Pair binding on a triakis tetrahedron in the repulsive Hubbard model, over a range of U

The eight sites have one orbital each, and the 18 bonds are 1–2–3–4, 1–3, 1–4, 1–5, 1–6, 1–7, 2–4, 2–5, 2–6, 2–8, 3–5, 3–7, 3–8, 4–6, 4–7 and 4–8. The Hamiltonian is H = −t Σ hᵢⱼ + U Σ nᵢ↑nᵢ↓, where hᵢⱼ = Σσ (c†ᵢσ cⱼσ + h.c.) hops along a bond. Here t = 1, so energies are in units of t.

E(N) is the lowest energy of this finite model with N electrons, and Δ = E(4) + E(2) − 2E(3) is negative when a pair binds. What is its sign throughout 12 ≤ U ≤ 24?

Lower bounds are rounded down, and intervals where Δ's sign is proved are rounded inwards. Percentages come from the printed intervals.

The one-electron levels are −4.854, −0.618 (three times), 1.618 (three times) and 1.854, so three free electrons leave an open shell, with one in the three orbitals at −0.618. Values on a grid prove nothing in between, but each E is a minimum of functions linear in U, and so is concave. It therefore lies above the chord through any two lower bounds, between their points, and below the straight line ⟨H(U)⟩ of any one trial state, whose slope is that state's number of doubly occupied sites. The lower bounds below come from verified Cholesky factorizations (the numbers of multiplets are 64 for N = 2, 224 for N = 3 and 784 for N = 4; 0.3 s in all), and the lines from the lowest state at each point, rounded upwards.

U | E(2) ≥ | line above E(2) | E(3) ≥ | line above E(3) | E(4) ≥ | line above E(4)
12 | −8.8169 | −9.2381 + 0.0352U | −8.9506 | −9.5379 + 0.049U | −9.1154 | −9.8631 + 0.0624U
13.8 | −8.7586 | −9.1715 + 0.03U | −8.8698 | −9.4371 + 0.0412U | −9.0129 | −9.7309 + 0.0521U
16 | −8.6984 | −9.098 + 0.025U | −8.7878 | −9.3283 + 0.0338U | −8.9094 | −9.5894 + 0.0426U
20 | −8.6122 | −8.9843 + 0.0187U | −8.6725 | −9.1646 + 0.0247U | −8.7649 | −9.3785 + 0.0307U
24 | −8.5467 | −8.8916 + 0.0144U | −8.5867 | −9.035 + 0.0187U | −8.6583 | −9.2133 + 0.0232U

The lines above the mean of E(2) and E(4) from U = 20 and 24 meet at U ≈ 21.856, at a height of −8.6416. The rival chord, under E(3), is at −8.6327 there and clears both ends too, so Δ < 0 on that whole interval. The points were chosen one at a time, each near the middle of a long stretch that was still open. Using every interval's chords and the lines from its two ends, they decide this much:

point added | proved | share of the range left open
12 and 24 | Δ < 0 on (12, 12.77) and (22.74, 24) | 83%
16 | Δ < 0 on (12, 13.77), (13.82, 17.74) and (21.71, 24) | 34%
20 | Δ < 0 on (12, 13.777) and (13.812, 24) | 0.29%
13.8 | Δ < 0 on (12, 24) | 0%

Repulsion alone thus binds a pair here: at U = 16, two copies of the cluster gain at least 0.0302 (in units of t) by holding 2 and 4 electrons instead of 3 each.